Ground-state bootstrap of a loop of four Josephson junctions

Superconducting islands 1, 2 and 3 and the ground, 0, are joined by the junctions 1–0 (area 2, two pairs at a time), 1–3, 2–0 and 2–3 (area 0.75, flux phase π). A junction of the default area, 1, has capacitance C and Josephson energy 10, in units of e²/2C. H = 4nᵀc⁻¹n + V, where c is the capacitance matrix in units of C, nⱼ = −i ∂/∂φⱼ counts Cooper pairs, with no cut-off, and
  V = −10 cos φ₂ − 20 cos 2φ₁ − 10 cos(φ₁ − φ₃) + 7.5 cos(φ₂ − φ₃).
Bound the ground energy E₀ on both sides.

Bounds, including derived ones, are rounded outwards (lower ones down, upper ones up). Gaps and growth factors come from the printed numbers.

Here c = [3, 0, −1; 0, 1.75, −0.75; −1, −0.75, 1.75], so the charging energy is (40n₁² + 24n₁n₂ + 56n₁n₃ + 68n₂² + 72n₂n₃ + 84n₃²)/23. The ground state is invariant under (φ₁, φ₂, φ₃) → (−φ₁, −φ₂, −φ₃). For an angle θ, write i[H, θ] = 2κm with [θ, m] = i, and V′ = i[m, V]. The stationarity of m sin tθ is the recursion 2κt⟨m cos tθ m⟩ = ⟨V′ sin tθ⟩ − ½κt³⟨cos tθ⟩. For instance, at t = 1:
  θ = 2φ₁: κ = 160/23, m = 0.5n₁ + 0.15n₂ + 0.35n₃, V′ = 1.5 sin φ₂ + 20 sin 2φ₁ + 1.5 sin(φ₁ − φ₃) + 1.5 sin(φ₂ − φ₃)
    ⟨m cos θ m⟩ = (920 − 320⟨cos 2φ₁⟩ + 69⟨cos(φ₁ + φ₃)⟩ − 69⟨cos(2φ₁ + φ₂)⟩ + 69⟨cos(2φ₁ − φ₂)⟩ − 920⟨cos 4φ₁⟩ − 69⟨cos(3φ₁ − φ₃)⟩ − 69⟨cos(2φ₁ + φ₂ − φ₃)⟩ + 69⟨cos(2φ₁ − φ₂ + φ₃)⟩)/1280
  θ = φ₁ − φ₃: κ = 68/23, m = (3n₁ − 6n₂ − 14n₃)/17, V′ = (−60 sin φ₂ + 120 sin 2φ₁ + 170 sin(φ₁ − φ₃) − 60 sin(φ₂ − φ₃))/17
    ⟨m cos θ m⟩ = (1955 + 1380⟨cos(φ₁ + φ₃)⟩ − 578⟨cos(φ₁ − φ₃)⟩ − 690⟨cos(φ₁ − φ₂)⟩ + 690⟨cos(φ₁ + φ₂ − φ₃)⟩ − 690⟨cos(φ₁ − φ₂ − φ₃)⟩ − 1380⟨cos(3φ₁ − φ₃)⟩ − 1955⟨cos(2φ₁ − 2φ₃)⟩ + 690⟨cos(φ₁ + φ₂ − 2φ₃)⟩)/2312

For a real periodic F, H is the local energy ε = (H exp F)/exp F plus a positive form in the operators ∂ⱼ − ∂ⱼF. Take
  F = cos φ₂ + 1.1 cos 2φ₁ + cos(φ₁ − φ₃) − 0.8 cos(φ₂ − φ₃)
  ∂₁F = −2.2 sin 2φ₁ − sin(φ₁ − φ₃)
  ∂₂F = −sin φ₂ + 0.8 sin(φ₂ − φ₃)
  ∂₃F = sin(φ₁ − φ₃) − 0.8 sin(φ₂ − φ₃)
  ε = (−9520 − 8100 cos φ₂ + 1280 cos φ₃ − 14200 cos 2φ₁ − 1320 cos(φ₁ + φ₃) − 8100 cos(φ₁ − φ₃) + 1280 cos(φ₁ − φ₂) + 1700 cos 2φ₂ + 5425 cos(φ₂ − φ₃) + 1320 cos(2φ₁ + φ₂) − 1320 cos(2φ₁ − φ₂) − 1200 cos(φ₁ + φ₂ − φ₃) + 1200 cos(φ₁ − φ₂ − φ₃) − 1280 cos(2φ₂ − φ₃) + 4840 cos 4φ₁ + 1320 cos(3φ₁ − φ₃) + 1408 cos(2φ₁ + φ₂ − φ₃) + 1700 cos(2φ₁ − 2φ₃) − 1408 cos(2φ₁ − φ₂ + φ₃) − 1280 cos(φ₁ + φ₂ − 2φ₃) + 1280 cos(2φ₂ − 2φ₃))/1150
A sum of squares proves ε ≥ −32.7, so E₀ ≥ −32.7.

At level L, an operator O combines products of up to L of V's exponentials, and of up to L − 1 with one nⱼ. Every state has ⟨O†O⟩ ≥ 0, and the ground state is stationary and has ⟨O†[H, O]⟩ ≥ 0 too. The least and greatest ⟨H⟩ that they allow bound E₀, by exactly checked semidefinite duals. The gap is from the lower bound to the best trial energy, relative to the zero-point energy, E₀ − min V ≈ 16.6.

L | operators | lower, from ⟨O†O⟩ alone | lower | upper | gap | seconds
1 | 12 | −32.5 | −32.2 | none | 0.078 | 0.1
2 | 68 | −30.967 | −30.929 | −17.4 | 0.0010 | 16

Trial states give E₀ ≤ −29.0 (a product state) and E₀ ≤ −30.912 (all |nⱼ| ≤ 13). With constraints left out at level 2:

restriction | lower | distance from the best trial energy grows by
⟨O†[H, O]⟩ ≥ 0 only at level 1, stationarity kept | −30.956 | ×2.6
no new operator uses φ₂ | −30.977 | ×3.8
no new operator uses φ₂ − φ₃ | −30.966 | ×3.2

The constraints bound other means too. The last two columns are uncertified.

mean of | certified at level 2, with ⟨H⟩ ≤ the trial energy | an optimum of ⟨O†O⟩ ≥ 0 at level 1 | product state
cos 2φ₁ | [0.7936, 0.7963] | 0.80 | 0.80
cos(φ₁ − φ₃) | [0.8358, 0.8386] | 0.84 | 0.79
cos φ₂ | [0.8358, 0.8386] | 0.84 | 0.85
cos(φ₂ − φ₃) | [−0.8140, −0.8105] | −0.82 | −0.70

O = 0.8 sin φ₂ + 0.8 sin(φ₁ − φ₃) − sin(φ₂ − φ₃) has zero mean, ⟨O[H, O]⟩ ≤ 7.482 and ⟨O²⟩ ≥ 0.878, so E₁ − E₀ ≤ 8.522 (diagonalization gives 8.080). The harmonic approximation min V + ½Σω, with min V ≈ −47.5 and ω ≈ 8.94, 8.94, 16.99, gives −30.065, which is provably too high.